One electron on the bare nuclei of H₃NO₃S (SMILES NS(=O)(=O)O)

The 8 nuclei of H₃NO₃S are fixed by this idealized Z-matrix, in bohr and degrees:
N1
S2 N1 3.15
O3 S2 2.7 N1 106
O4 S2 2.7 N1 107 O3 135
O5 S2 3.05 N1 102 O3 −115
H6 N1 1.95 S2 109 O3 25
H7 N1 1.95 S2 109 O3 −100
H8 O5 1.85 S2 108 N1 −100
One nonrelativistic electron in ℝ³ has H = −½Δ − Σ Zᵢ/rᵢ in atomic units. We enclose the deepest levels of this ion, H₃NO₃S⁴⁹⁺.

Bounds are rounded outwards (lower ones down, upper ones up). Percentages come from the printed numbers.

Near a nucleus Z, the other 7 attract by Φ + U₁ + U₂ + …, where the multipole Uₗ has the angular mean square (Mₗrˡ)²/(2l+1), so M₁ is the field. Its 1s level should be near e = −Z²/2 − Φ. Distances are shown rounded, but all sums use them unrounded.
S2: Φ = 7/3.15 + 2×8/2.7 + 8/3.05 + 2×1/4.21 + 1/4.03 ≈ 11.495, so e ≈ −139.495. The fields, 1.1 from O3, 1.1 from O4, 0.86 from O5, 0.71 from N1 and 3 more, combine to M₁ = 0.084; M₂ = 0.297 and M₃ = 0.345.

Cutting space into disjoint balls and their exterior, with Neumann conditions, lowers every level. For a nucleus alone in a ball of radius d, the slopes of hydrogen's regular s and p solutions at Zd give floors, in units of Z²: S (d = 0.8) has its first two levels above −0.501×256 and −0.129×256; O (d = 0.6) has no level under −0.509×64; N (d = 0.7) has no level under −0.508×49; H (d = 0.5) has no level under −3.056. In S2's ball the others attract by at most Σ Z/(distance − 0.8) ≈ 7/2.35 + 2×8/1.9 + 8/2.25 + 2×1/3.41 + 1/3.23, which rounds up to 15.9. The exterior's potential is harmonic, so it is lowest on some ball's surface. For each ball, here are that attraction, the floors under its first two levels, and the floor under the potential on its surface.
ball | others | first | second | surface
N1 | 14.3 | −39.2 | – | −24.3
S2 | 15.9 | −144.2 | −49.0 | −35.9
O3 | 13.9 | −46.5 | – | −27.3
O4 | 14.0 | −46.6 | – | −27.4
O5 | 13.4 | −46.0 | – | −26.8
H8 (the worst H) | 15.6 | −18.7 | – | −17.6
So at most one level lies under ρ = −49, set by S2's second level, and the ground energy is at least −144.2, against −1250 for the united atom. The balls tried give no ρ a full hartree above the 1s levels of N and O, so those aren't enclosed.

With that count, Temple's lower bound lies about σ²/(−49 − e) under the energy of a trial function with variance σ². A plain 1s has σ² ≈ M₁²/Z² + 9M₂²/2Z⁴ + 45M₃²/Z⁶. The factor 1 + Σ Uₗ(1/(lZ²) + r/((l+1)Z)), over l ≤ L, cancels those multipoles and gains about 9M₁²/4Z⁴ + 15M₂²/2Z⁶ + 525M₃²/8Z⁸.
S2: σ² ≈ 0.084²/256 + 0.297²/14564 + 0.345²/372827 ≈ 3.4×10⁻⁵, and with every remainder bounded it is at most 3.5×10⁻⁵, costing 3.5×10⁻⁵/90.5 = 3.9×10⁻⁷. Polarizing gains 2.4×10⁻⁷ + 3.9×10⁻⁸ + 1.8×10⁻⁹, and leaves σ² ≤ 6.4×10⁻⁶, 3.3×10⁻⁷, 1.3×10⁻⁹ for L = 1, 2, 3.

Temple's and Ritz's bounds take 80 ms of interval arithmetic. The table has the level's enclosure without polarization, its widths before rounding as L grows, and the best enclosure.
level | near | L=0 | widths at L=1, 2, 3 | best | width/Φ
1 | S2 | [−139.49451003, −139.49450964] | 7×10⁻⁸, 4×10⁻⁹, 3×10⁻¹¹ | [−139.494509933, −139.494509932] | 9×10⁻⁹%

To more digits S2's e is in [−139.4945097, −139.4945096], so level 1 lies between 2.32×10⁻⁷ and 3.33×10⁻⁷ below it. The balls' −144.2 was 3.4% too low.